A Landau-level droplet of five spin-polarized fermions at L = 15 with V₁ and V₃ repulsion: bounds from smaller clusters

Five spin-polarized fermions in the plane are restricted to one Landau level, with orbitals of angular momentum 0, 1, 2, … and total angular momentum L = 15, which leaves 7 states. A pair of relative angular momentum m (odd) has the energy V_m = 1 at m = 1, 0.5 at m = 3 and 0 beyond. Bound the least interaction energy E.

Bounds are rounded outwards (lower ones down, upper ones up). Gaps come from the printed numbers.

The energy is Σ V_m n_m, where n_m ≥ 0 is the mean number of pairs with that m, so conditions on the n_m bound it from below. The m of the 10 pairs sum to 5/2 times the part of L that isn't in the centre of mass, so Σ m n_m ≤ 5·15/2 = 37.5, a mean m ≤ 15/4. The optimum, on the convex hull of V_m, is n₁ = 3.125 and n₅ = 6.875, with V₁ = 1 and V₅ = 0, so E ≥ 3.125·1 + 6.875·0 → 3.12.

The guiding-centre structure factor at wave number √x is a mean square. Averaged over directions, that says S(x) = 2.5 exp(x/2) + Σ n_m L_m(x) ≥ 0, with Laguerre's L_m. With the first term rounded up, that optimum has S(5) ≈ 30.46 + 3.125·(−4.000) + 6.875·(−3.167) ≈ −3.8. Imposing it at 19 points up to x = 5 moves the optimum to n₁ ≈ 2.82, n₃ ≈ 0.610 and n₅ ≈ 6.57, and gains nothing.

Clusters give another bound. Let e_k(M) be the least energy of k particles with angular momentum M. Any k of the five have the same energy per pair as the whole, and a mean internal M ≤ 15(k − 1)/4, so the lower convex hull of e_k over all M ≤ 15 bounds that energy. Only M near the mean are listed, but the hull also takes in the others, bounded by diagonalization or by the hull for k − 1.
k = 3, mean M ≤ 15/2: for M = 3 to 12, e₃ ≥ 2.625, 2.625, 1.875, 1.5, 1.5, 1.1718, 0.5828, 0.5828, 0.5828, 0.1504. The one internal state at M = 6 has (9 V₁ + 30 V₃ + 9 V₅)/16. The hull rests on M = 6 and 9, so E ≥ (10/3)·[(1/2)·1.5 + (1/2)·0.5828] ≥ 3.47.
k = 4, mean M ≤ 45/4: for M = 7 to 15, e₄ ≥ 4.4999, 3.9374, 3.2187, 2.7769, 2.7769, 2.4222, 2.0147, 1.6512, 1.6512. The hull rests on M = 10 and 14, so E ≥ (10/6)·[(11/16)·2.7769 + (5/16)·1.6512] ≥ 4.04.

From above, the best single configuration, in the orbitals 1, 2, 3, 4, 5, has n₁, n₃, …, n₁₅ ≈ 3.02, 2.75, 2.42, 1.31, 0.49, 0, 0, 0 and, from all its unrounded n_m, E ≤ 4.40. Diagonalization gives 2.94, 2.65, 2.63, 1.29, 0.49, 0.002, 0, 0 and E ≤ 4.27.
bound | largest matrix | E ≥ | gap/4.27 | time
pairs | 1 | 3.12 | 27% | –
pairs and S(x) | 1 | 3.12 | 27% | 6 ms
k = 3 | 12 | 3.47 | 19% | 20 ms
k = 4 | 18 | 4.04 | 5.4% | 20 ms

For L = 12 to 17, the best of these methods, rerun at each L, put E in [5.34, 6.10], [4.80, 5.40], [4.39, 4.91], [4.04, 4.27], [3.69, 4.27], [3.33, 4.19]. So it falls strictly on reaching L = 15, where the lowest state can't be a centre-of-mass excitation.